Bounds on the spread of a π₃ hole in hypoxanthine

Hypoxanthine, C₅H₄N₄O, has the SMILES O=c1[nH]cnc2[nH]cnc12, whose order numbers its heavy atoms. It is held planar, with these (y, z) in Å: O1 (2.23, −1.77), C2 (1.15, −1.22), N3 (−0.06, −2.01), C4 (−1.34, −1.53), N5 (−1.66, −0.27), C6 (−0.56, 0.54), N7 (−0.56, 1.91), C8 (0.76, 2.31), N9 (1.60, 1.30), C10 (0.79, 0.18). Hydrogens lie on the outer bisectors, with N–H = 1.01 Å and C–H = 1.09 Å. Ĥ is the Coulomb Hamiltonian of 8 of its 12 valence π electrons (62 electrons in all are frozen) in 8 orbitals: π₃² π₄² π₅² π₆² of Hartree–Fock (RHF) in 6-31G, and the 4 virtual π combinations closest to the STO-3G space. Its rounded integrals define a finite-basis problem, not the continuum one. Energies are in eV, with totals counted from E(RHF) = −484.106 Eh. The Fock levels are π₃ −14.55 (28% on O1), π₄ −11.92 (29% on N3), π₅ −11.41 (39% on N7), π₆ −8.76 (22% on C10), π₇ 4.43 (37% on C4), π₈ 5.28 (35% on C2), π₉ 7.27 (33% on C8) and π₁₀ 10.77 (27% on C10). Percentages are uncertified weights of orbitals on atoms and, below, of vectors in excitations i → a of the RHF determinant (only the largest are listed).

ψ is the lowest of 1764 ¹A′ states (in Cs). An electron is suddenly removed from π₃. Bound the probability F(t) that the ion is left less than t above ψ, from k Lanczos steps on the normalized hole state. Their diagonal and off-diagonal elements a_k and b_k are fixed by its first 2k energy moments (ψ comes from an untimed, verified diagonalization). Bounds are rounded outwards. Widths are taken from the printed bounds; other table entries, intermediate steps and diagnostics use unrounded values.

The π₃ spin orbital has occupation 0.9830, and its hole spreads over 2352 ²A″ states with mean a₁ = 15.011, against Koopmans' 14.55. The variance, b₁² = 3.343², is 22% π₄ π₆ → π₈, 8.3% π₃ π₆ → π₈ and 6.9% π₄² → π₈. By Cantelli, F(11) ≤ 3.343²/(3.343² + 4.011²) < 0.411 and F(23) ≥ 7.989²/(3.343² + 7.989²) ≈ 0.850.

With a₂ = 22.389 and b₂ = 5.177, the orthonormal polynomials at t = 17 are p₁ = 1.989/3.343 = 0.5950 and p₂ = (−5.389×0.5950 − 3.343)/5.177 = −1.2651. So a line at 17 can hold at most 1/(1 + 0.5950² + 1.2651²) ≈ 0.339. It does so when the Lanczos matrix is extended to 3×3 with the diagonal element 17 − 5.177×0.5950/(−1.2651) ≈ 19.4, which gives the rounded weights 0.6109 at 12.9, 0.3384 at 17 and 0.0506 at 26.9. By the Chebyshev–Markov–Stieltjes inequalities, its weight below t, without and with that line, encloses the true one: F(17) is in [0.610, 0.950]. No gap is needed.

The chain goes on with (a, b) = (28.8, 10.0), (37.0, 14.0), …, and 32 steps take 61 ms. The table bounds F(t), and its last row the most that any cell of a fine partition of the energy axis can hold:
t | k = 1 | k = 2 | k = 4 | k = 8 | k = 16 | k = 32
11 | [0, 0.411] | [0, 0.157] | [0, 0.032] | [0, 0.015] | [0, 0.007] | [0, 0.002]
13 | [0, 0.735] | [0, 0.642] | [0, 0.543] | [0, 0.496] | [0.001, 0.327] | [0.009, 0.014]
14 | [0, 0.917] | [0.004, 0.902] | [0.188, 0.836] | [0.307, 0.809] | [0.542, 0.770] | [0.728, 0.733]
15 | [0, 1] | [0.219, 0.929] | [0.534, 0.857] | [0.609, 0.828] | [0.700, 0.787] | [0.730, 0.740]
16 | [0.080, 1] | [0.465, 0.940] | [0.652, 0.879] | [0.695, 0.850] | [0.730, 0.816] | [0.742, 0.800]
17 | [0.261, 1] | [0.610, 0.950] | [0.705, 0.905] | [0.733, 0.878] | [0.749, 0.857] | [0.781, 0.832]
19 | [0.587, 1] | [0.745, 0.971] | [0.761, 0.959] | [0.781, 0.944] | [0.812, 0.918] | [0.829, 0.894]
23 | [0.850, 1] | [0.853, 1] | [0.889, 0.995] | [0.908, 0.988] | [0.929, 0.975] | [0.941, 0.966]
any one line | ≤ 1 | ≤ 0.90 | ≤ 0.81 | ≤ 0.77 | ≤ 0.74 | ≤ 0.73

Diagonalization (uncertified) finds the main lines 0.72 at 13.35 (68% π₃ hole), 0.034 at 15.62 (42% π₆² → π₈), 0.032 at 16.27 (40% π₆² → π₉) and 0.018 at 17.75 (26% π₅ π₆ → π₇). By k = 32, at least 27% of the π₃ hole is provably outside its strongest line.

For each hole, the same bounds on F at a window's two ends bound the weight in it:
hole | occupation | a₁ | b₁ | k | heaviest Ritz line | window | weight in it
π₃ | 0.983 | 15.01 | 3.34 | 32 | 0.721 at 13.35 | 11 to 15 | [0.729, 0.740]
π₄ | 0.981 | 12.33 | 3.13 | 32 | 0.868 at 11.36 | 9 to 13 | [0.868, 0.870]
π₅ | 0.984 | 11.75 | 2.75 | 32 | 0.926 at 11.05 | 9 to 13 | [0.928, 0.930]
π₆ | 0.969 | 9.42 | 2.99 | 32 | 0.937 at 8.73 | 7 to 11 | [0.936, 0.938]